Barta and Temple with polynomials for a Coulomb-plus-linear potential in a ball

(a) A particle in the unit ball, with ψ = 0 on the boundary, has H = −∇² + V with V = −3/r − 12r (ħ²/2m = 1). E₀ is its lowest energy with angular momentum ℓ = 2. Enclose E₀.
(b) As in (a), with V = −4/r − 12r.
(c) As in (a), with V = −6/r − 12r.

Bounds are rounded outwards (lower ones down, upper ones up), the second level without V is rounded down, and energy variances are rounded up. Gaps and percentages come from the rounded numbers as printed.

(a) Writing ψ = r²Yf(r), with Y a spherical harmonic, makes f a radial function in 7 dimensions, with ∇²f = f″ + 6f′/r and weight r⁶.

If f > 0 inside, Barta's inequality gives E₀ ≥ inf U, where U = Hf/f.

For f = (1 − r)(1 − 3r/4) = 1 − 7r/4 + 3r²/4, Hf = 15/(2r) − 21/4 − 57r/4 + 21r² − 9r³, and
  r(4 − 3r)(U − 113/6) = 30 − 199r/3 + 17r²/2 + 36r³ = (r − 2/3)²(11/8 + 36r) + (441/8)(r − 46/63)² ≥ 0
so E₀ ≥ 113/6 > 18.833.

Without V the second level of this sector is j² > 82, with j the second zero of the Bessel function of order 5/2. As for hydrogen, −(1/16)∇² − 3/r ≥ −(1/2)²/(1/16) = −4, which leaves 15/16 of the kinetic energy. As
  V + 3/r + 12 = 12 − 12r = 12(1 − r) ≥ 0
H's second level is E₁ ≥ 615/8 − 4 − 12 > 60 = ρ. If E₁ ≥ ρ, then (H − E₀)(H − ρ) ≥ 0, so a state of mean energy η < ρ and variance σ² gives Temple's bounds η − σ²/(ρ − η) ≤ E₀ ≤ η.

For f = 1 − 4r/3 + r³/3, (H − 21)f = 5/r − 17 + 8r + 15r² − 7r³ − 4r⁴. Averaging over the normalized measure, ⟨rⁿ⟩ = 7/(n + 7). Then
  ‖f‖² = ⟨1 − 8r/3 + 16r²/9 + 2r³/3 − 8r⁴/9 + r⁶/9⟩ = 1 − 7/3 + 112/81 + 7/15 − 56/99 + 7/117 = 592/57915
  (f, (H − 21)f) = ⟨5/r − 71/3 + 92r/3 + 6r² − 98r³/3 + 8r⁴ + 31r⁵/3 − 7r⁶/3 − 4r⁷/3⟩ = 35/6 − 71/3 + 161/6 + 14/3 − 343/15 + 56/11 + 217/36 − 49/39 − 2/3 = −113/25740
  ‖(H − 21)f‖² = ⟨25/r² − 170/r + 369 − 122r − 516r² + 438r³ + 249r⁴ − 274r⁵ − 71r⁶ + 56r⁷ + 16r⁸⟩ = 35 − 595/3 + 369 − 427/4 − 1204/3 + 1533/5 + 1743/11 − 959/6 − 497/13 + 28 + 112/15 = 347/8580
so η = 21 + (−113/25740)/(592/57915) = 48711/2368 and σ² = (347/8580)/(592/57915) − (1017/2368)² < 3.78. Thus E₀ ≥ 48711/2368 − 3.78/(60 − 48711/2368) > 20.474.

So 20.474 ≤ E₀ ≤ 20.571, a gap of 0.29% of the kinetic energy (33.2). Numerically (uncertified) E₀ ≈ 20.5412. On the same scale the lower bounds 18.833 and 20.474 miss it by 5.1% and 0.20%, and the upper by 0.090%.

(b) For f = (1 − r)(1 − 3r/4) = 1 − 7r/4 + 3r²/4, Hf = 13/(2r) − 7/2 − 15r + 21r² − 9r³, and
  r(4 − 3r)(U − 87/5) = 26 − 288r/5 + 21r²/5 + 36r³ = (r − 2/3)²(111/5 + 36r) + 30(r − 11/15)² ≥ 0
so E₀ ≥ 87/5 = 17.4.

As for hydrogen, −(1/12)∇² − 4/r ≥ −(2/3)²/(1/12) = −16/3, which leaves 11/12 of the kinetic energy. As
  V + 4/r + 12 = 12 − 12r = 12(1 − r) ≥ 0
H's second level is E₁ ≥ 451/6 − 16/3 − 12 > 57 = ρ.

For f = 1 − 4r/3 + r³/3, (H − 19)f = 4/r − 41/3 + 16r/3 + 44r²/3 − 19r³/3 − 4r⁴. Averaging over the normalized measure, ⟨rⁿ⟩ = 7/(n + 7). Then
  ‖f‖² = ⟨1 − 8r/3 + 16r²/9 + 2r³/3 − 8r⁴/9 + r⁶/9⟩ = 1 − 7/3 + 112/81 + 7/15 − 56/99 + 7/117 = 592/57915
  (f, (H − 19)f) = ⟨4/r − 19 + 212r/9 + 80r²/9 − 274r³/9 + 56r⁴/9 + 92r⁵/9 − 19r⁶/9 − 4r⁷/3⟩ = 14/3 − 19 + 371/18 + 560/81 − 959/45 + 392/99 + 161/27 − 133/117 − 2/3 = −71/115830
  ‖(H − 19)f‖² = ⟨16/r² − 328/(3r) + 2065/9 − 256r/9 − 3808r²/9 + 2678r³/9 + 2312r⁴/9 − 2056r⁵/9 − 695r⁶/9 + 152r⁷/3 + 16r⁸⟩ = 112/5 − 1148/9 + 2065/9 − 224/9 − 26656/81 + 9373/45 + 16184/99 − 3598/27 − 4865/117 + 76/3 + 112/15 = 2129/57915
so η = 19 + (−71/115830)/(592/57915) = 22425/1184 and σ² = (2129/57915)/(592/57915) − (71/1184)² < 3.6. Thus E₀ ≥ 22425/1184 − 3.6/(57 − 22425/1184) > 18.845.

So 18.845 ≤ E₀ ≤ 18.941, a gap of 0.29% of the kinetic energy (33.2). Numerically (uncertified) E₀ ≈ 18.9094. On the same scale the lower bounds 17.400 and 18.845 miss it by 4.5% and 0.19%, and the upper by 0.095%.

(c) For f = (1 − r)(1 − 3r/4) = 1 − 7r/4 + 3r²/4, Hf = 9/(2r) − 33r/2 + 21r² − 9r³, and
  r(4 − 3r)(U − 115/8) = 18 − 79r/2 − 39r²/8 + 36r³ = (r − 2/3)²(297/8 + 36r) + 6(r − 1/2)² ≥ 0
so E₀ ≥ 115/8 = 14.375.

As for hydrogen, −(1/8)∇² − 6/r ≥ −1²/(1/8) = −8, which leaves 7/8 of the kinetic energy. As
  V + 6/r + 12 = 12 − 12r = 12(1 − r) ≥ 0
H's second level is E₁ ≥ 287/4 − 8 − 12 > 51 = ρ.

For f = 1 − 7r/4 + 3r²/4, (H − 16)f = 9/(2r) − 16 + 23r/2 + 9r² − 9r³. Averaging over the normalized measure, ⟨rⁿ⟩ = 7/(n + 7). Then
  ‖f‖² = ⟨1 − 7r/2 + 73r²/16 − 21r³/8 + 9r⁴/16⟩ = 1 − 49/16 + 511/144 − 147/80 + 63/176 = 13/1980
  (f, (H − 16)f) = ⟨9/(2r) − 191/8 + 343r/8 − 185r²/8 − 129r³/8 + 45r⁴/2 − 27r⁵/4⟩ = 21/4 − 191/8 + 2401/64 − 1295/72 − 903/80 + 315/22 − 63/16 = −73/31680
  ‖(H − 16)f‖² = ⟨81/(4r²) − 144/r + 719/2 − 287r − 947r²/4 + 495r³ − 126r⁴ − 162r⁵ + 81r⁶⟩ = 567/20 − 168 + 719/2 − 2009/8 − 6629/36 + 693/2 − 882/11 − 189/2 + 567/13 = 1013/51480
so η = 16 + (−73/31680)/(13/1980) = 3255/208 and σ² = (1013/51480)/(13/1980) − (73/208)² < 2.88. Thus E₀ ≥ 3255/208 − 2.88/(51 − 3255/208) > 15.567.

So 15.567 ≤ E₀ ≤ 15.650, a gap of 0.25% of the kinetic energy (33.2). Numerically (uncertified) E₀ ≈ 15.6220. On the same scale the lower bounds 14.375 and 15.567 miss it by 3.8% and 0.17%, and the upper by 0.084%.